Adsorption–desorption dynamics of a lattice gas with excluded distances

Each site of an infinite chain is empty (0) or holds a particle (1). There may be no pair of particles at distance 2. A configuration's weight has a factor 4 for each particle and 1/2 for each pair of particles at distance 1. A particle leaves at rate 1, and an empty site fills at the rate new weight/old weight. Bound the generator's gap Δ in equilibrium.

All bounds are rounded outwards (lower ones down, upper ones up). The percentage width comes from the printed bounds, as does the percentage after “at least”, which is rounded down.

Minus the generator is H = Σhᵢ, where hᵢ flips site i (the dot), and is a projector times the sum g of its two rates:
context | 0 → 1 | 1 → 0 | g
00·00 | 4 | 1 | 5
00·10 01·00 | 2 | 1 | 3
Elsewhere its value is forced.
The moves connect all fillings of 3 or more sites, so only constants are invariant.

Path coupling gives Δ ≥ κ if a one-site difference between two copies always heals faster, by κ, than it spreads. It spreads to a neighbour at the difference of that neighbour's two flip rates. The worst contexts, one for each net rate:
context | healing rate | spreading rates at offsets −2,−1,1,2 | net
0100·0011 | 5 | 2, 0, 0, 0 | 3
0001·0001 | 3 | 2, 0, 0, 0 | 1
0000·0011 | 5 | 4, 2, 0, 0 | −1
0000·0001 | 5 | 4, 2, 2, 0 | −3
0000·0000 | 5 | 4, 2, 2, 4 | −7
So it fails.

On 2 free sites (in parentheses) between fixed ones, the nonzero blocks of H are
00(00,01,10,11)00: [[8,−4,−4,0], [−1,3,0,−2], [−1,0,3,−2], [0,−1,−1,2]], characteristic polynomial x(x − 3)(x² − 13x + 34), eigenvalues 0, 3, (13 − √33)/2, (13 + √33)/2
00(00,10)01 (and 1 more with this spectrum): [[4,−4], [−1,1]], eigenvalues 0, 5
00(00,01)10 (and 3 more with this spectrum): [[2,−2], [−1,1]], eigenvalues 0, 3

On 3 free sites, the nonzero blocks of H are
00(000,001,010,011,100,110)00: [[12,−4,−4,0,−4,0], [−1,3,0,−2,0,0], [−1,0,5,−2,0,−2], [0,−1,−1,2,0,0], [−1,0,0,0,3,−2], [0,0,−1,0,−1,2]], characteristic polynomial x(x − 1)(x − 4)(x³ − 22x² + 133x − 232), eigenvalues 0, 1, 3.15, 4, 5.52, …
00(000,010,100,110)01 (and 1 more with this spectrum): [[8,−4,−4,0], [−1,3,0,−2], [−1,0,3,−2], [0,−1,−1,2]], characteristic polynomial x(x − 3)(x² − 13x + 34), eigenvalues 0, 3, (13 − √33)/2, (13 + √33)/2
00(000,001,100)10 (and 1 more with this spectrum): [[6,−2,−4], [−1,1,0], [−1,0,1]], eigenvalues 0, 1, 7
00(000,100)11 (and 2 more with this spectrum): [[4,−4], [−1,1]], eigenvalues 0, 5
01(000,100)01 (and 3 more with this spectrum): [[2,−2], [−1,1]], eigenvalues 0, 3
01(000,001,100)10: [[4,−2,−2], [−1,1,0], [−1,0,1]], eigenvalues 0, 1, 5

The transfer matrix on 00, 01, 10, 11 is [[1,4,0,0], [0,0,1,2], [1,0,0,0], [0,0,1,0]]. From x⁴ − x³ − 4x − 8 = 0 its top eigenvalue is 2.346, with left vector (1, 1.705, 1.346, 1.453) and right (1, 0.3365, 0.4262, 0.1817). Unrounded, these give P(000) = 0.17674, P(001) = 0.23792, P(010) = 0.12844, P(011) = 0.10949, P(100) = 0.23792, P(110) = 0.10949.

Upper bounds. A test function Σₓe^(ikx)uₓ gives Δ ≤ f/S, its Dirichlet form over its variance, per site. Below, [w] is 1 where the string w occurs and 0 elsewhere. For u = [0] at k = π/2, f sums probability × rate × |change|² over one direction of each move that contributes: (1→0) 0.3474 × 1 × 1. S is the Fourier sum of the covariances at all distances, and both come from unrounded values. The best few distinct bounds from each length of string, with k the best multiple of π/2 or π/3 for each u:
u | mean | covariance at distance 0, 1, … | k | S | f | Δ ≤
[0] | 0.653 | 0.227, −0.0112, −0.121 | π/2 | 0.7257 | 0.3474 | 0.479
[00] | 0.415 | 0.243, 0.00479, −0.0966 | π/2 | 0.68466 | 0.47585 | 0.696
[01] | 0.238 | 0.181, −0.0566, −0.0566 | π/2 | 0.435 | 0.347 | 0.798
[001] | 0.238 | 0.181, −0.0566, −0.0566 | π/2 | 0.435 | 0.347 | 0.798
[011] | 0.109 | 0.0975, −0.0120, −0.0120 | π/2 | 0.186 | 0.219 | 1.18
[0011] | 0.109 | 0.0975, −0.0120, −0.0120, −0.0120 | π/2 | 0.186 | 0.219 | 1.18
Optimizing u on 3, 4, 5, 7, 9 sites (2, 3, 6, 15, 40 parameters, 0.05 s) gives Δ ≤ 0.465, 0.460, 0.3900, 0.3885, 0.3884 at k = 25π/48.

Lower bounds. Let εₘ be the least nonzero level of m consecutive terms with the worst fixed boundary. Terms more than 2 apart commute, so their products are ≥ 0, and ‖h‖ ≤ 5. Squaring the block and adding its translates, as Knabe did, then gives Δ ≥ (mεₘ − 2² × 5)/(m − 2), which no length below makes positive. More flexibly, a semidefinite program makes Σᵢⱼhᵢhⱼ/(m − |i − j|) − γΣhᵢ/m + Y⊗1 − 1⊗Y ≥ 0 on the block, where Y acts on the excited states of m − 1 terms, within each class of strings that they connect. Over all translates Y cancels and only distant products are missing, so H² ≥ γH and Δ ≥ γ.
m | largest matrix | εₘ ≥ | that boundary | unknowns in Y | γ | seconds
3 | 6 | 1 | 00…00 | 12 | fails (≈ −1.7) | 0.02
4 | 9 | 0.8596 | 00…00 | 43 | fails (≈ −1.6) | 0.03
5 | 15 | 0.6868 | 01…10 | 130 | 0.0694 | 0.1
6 | 25 | 0.6834 | 00…10 | 371 | 0.133 | 0.2
7 | 40 | 0.6412 | 01…10 | 1020 | 0.373 | 0.4
8 | 64 | 0.6078 | 00…00 | 2754 | 0.3829 | 4
9 | 104 | 0.5546 | 01…10 | 7344 | 0.3850 | 63

What mattered at m = 7. Each version of that inequality is limited by a worst block state (uncertified), whose products at distance 0, 1, … add up to about the best γ, in units of its energy. With Y = 0 it has 17, <1, 33, <1, 33, <1, 17% of its energy on successive terms, whereas Y forces equal shares.
version | % of its energy in the leading contexts | products by distance | γ
Y = 0 | 00·00: 34, 00·10: 33, 01·00: 33 | 3.689, −0.033, −4.348, 0.019, 0.331, 0.002, 0.0002 | none
no products beyond distance 2 | 00·00: 34, 00·10: 33, 01·00: 33 | 3.694, −0.090, −4.198 | none
full | 00·00: 34, 00·10: 33, 01·00: 33 | 3.689, −0.084, −3.627, 0.031, 0.363, 0.002, 0.001 | 0.373

So 0.3850 ≤ Δ ≤ 0.3884, a width of 0.88% of the upper bound. The level ε₉ exceeds Δ by at least 42%.